²¹F in the d5/2–s1/2–d3/2 shell model with a quadrupole force, spin 5/2

²¹F is modelled as one proton and four neutrons outside an inert ¹⁶O core, in the finite basis of the orbits 0d5/2, 1s1/2 and 0d3/2 at ε = 0, 0.9 and 5.1 MeV. They interact only through the force −0.2 MeV·(r₁r₂/b²)² P₂(cos θ₁₂) between distinct nucleons, for oscillator orbitals of length b. Bound E, the lowest of the 177 levels with spin I = 5/2.

Bounds are rounded outwards (lower ones down, upper ones up). Gaps come from the printed numbers.

Diagonal elements of the interaction V, in MeV:
d5/2–d5/2, J = 0…5: −0.56, −0.37, −0.06, 0.23, 0.28, −0.20
d5/2–s1/2, J = 2, 3: 0.08, −0.40 (T = 0) and −0.08, 0.40 (T = 1)
d5/2–d3/2, J = 1…4: −0.43, 0.15, 0.22, −0.20 (T = 0) and −0.35, −0.04, 0.40, −0.08 (T = 1)
s1/2–s1/2, J = 0, 1: 0, 0
s1/2–d3/2, J = 1, 2: −0.40, −0.08 (T = 0) and 0.40, 0.08 (T = 1)
d3/2–d3/2, J = 0…3: −0.49, −0.10, 0.29, −0.10
Between J = 0 pairs in d5/2, s1/2, d3/2, V ≈ [−0.56, −0.69, −0.17; −0.69, 0, −0.57; −0.17, −0.57, −0.49].

Average over all determinants of protons (d5/2)¹, neutrons (d5/2)⁴. Pair counts times means of the unrounded V, isospin 0 then 1, are (7/3)·(−0.080) + (23/3)·0.112 for d5/2–d5/2. With Σε = 0, this centroid, taken without regard to spin, is 0.67.

H is the sum over 10 pairs of V + (ε₁ + ε₂)/4, whose lowest eigenvalues, with their (J, T), are at least −0.970 (0, 1), −0.798 (1, 0), −0.679 (3, 0) and −0.510 (2, 1). So E ≥ 10·(−0.970) ≥ −9.70. By Sasaki's bound one pair state holds at most (5 − 1)/2 = 2 pairs, so filling the multiplets gives E ≥ 6·(−0.970) + 4·(−0.798) ≥ −9.02.

Minimizing ⟨H⟩ over two-body density matrices that obey necessary conditions gives a lower bound. Coupled to good angular momentum, the matrix has 63 entries, with ⟨I²⟩ = 35/4 (which fixes the spin only on average) and ⟨T²⟩ ≥ 15/4. D, Q and G require ⟨O†O⟩ ≥ 0 for O = aa, a†a† and a†a, and T1 and T2 require ⟨O†O + OO†⟩ ≥ 0 for a†a†a† and a†a†a, in blocks labelled by the rank and isospin of O. Where a row's optimum clearly violates a block not yet imposed, one is named. The last row gives up isospin averaging, to fix exactly Z = 1 valence proton.
conditions | blocks, largest size | E ≥ | gap | violated eigenvalue | time
D | 10, 5 | −5.35 | 189% | G(1, 0): −1.1 | 30 ms
DQ | 20, 5 | −5.35 | 189% | G(1, 0): −1.1 | 40 ms
DG | 22, 8 | −2.66 | 60% | T2(3/2, 1/2): −0.070 | 70 ms
DQG | 32, 8 | −2.66 | 60% | T2(3/2, 1/2): −0.070 | 80 ms
+T1 | 45, 22 | −2.66 | 60% | T2(3/2, 1/2): −0.070 | 0.2 s
+T2 | 60, 66 | −2.22 | 39% | – | 1 s
+sharp Z | 64, 130 | −1.55 | 6.7% | – | 21 s
From above, diagonalization (579 states, 30 ms) gives −1.41. So −1.55 ≤ E ≤ −1.41 MeV, with the lower bound from the +sharp Z row, whose own certificate isn't printed. Gaps to that upper bound are shares of 2.08 MeV, the trial state's gain below the centroid.

In the trial state, the DQG certificate's squares make up its gap of 1.25 MeV (D 53%, G 47%). Of its 12 G blocks, these matter most. Listed, from unrounded values, are the lowest eigenvalue at the DQ optimum, the MeV lost if the block is dropped, its squares' value in the trial state, and the main transitions in its leading square.
block | eigenvalue | loss | value | transitions
(3, 0) | −0.53 | 0.55 | 0.34 | 42% d3/2→d5/2, 25% s1/2→d5/2, 16% d5/2→d5/2
(1, 0) | −1.10 | 0.28 | 0.08 | 67% d3/2→d5/2, 14% d3/2→s1/2, 11% d3/2→d3/2
(2, 0) | −0.53 | 0.065 | 0.06 | 84% d3/2→d5/2, 11% d3/2→s1/2, 4% d5/2→d5/2
(1, 1) | −0.17 | 0.016 | 0.09 | 78% d3/2→d5/2, 10% s1/2→s1/2, 7% d3/2→s1/2

The orbits' occupations (uncertified), and the number of pairs in the fullest J = 0 isotriplet:
optimum | d5/2 | s1/2 | d3/2 | pairs
DQ | 3.40 | 1.47 | 0.14 | 6.11
DQG | 4.29 | 0.63 | 0.08 | 1.11
+T1 | 4.29 | 0.63 | 0.08 | 1.11
+T2 | 4.37 | 0.56 | 0.07 | 1.17
diagonalization | 4.44 | 0.49 | 0.07 | 1.03

The lowest level of each of these spins, with the same H, has these two lower bounds and upper bound:
I | DQG | +T2, proton number fixed exactly | E ≤
1/2 | −2.97 | −1.62 | −1.51
3/2 | −2.87 | −1.67 | −0.75
5/2 | −2.66 | −1.55 | −1.41
7/2 | −2.35 | −1.27 | −0.04
9/2 | −1.93 | −0.83 | −0.67
11/2 | −1.40 | −0.23 | 0.33
13/2 | −0.73 | 0.62 | 0.72
These figures can't order I = 3/2 or 5/2 against I = 1/2. Above the I = 1/2 level, I = 9/2 lies at 0.68 to 0.95, I = 7/2 lies at 0.24 to 1.58 and I = 11/2 lies at 1.28 to 1.95 MeV, and I = 13/2 lies above it too.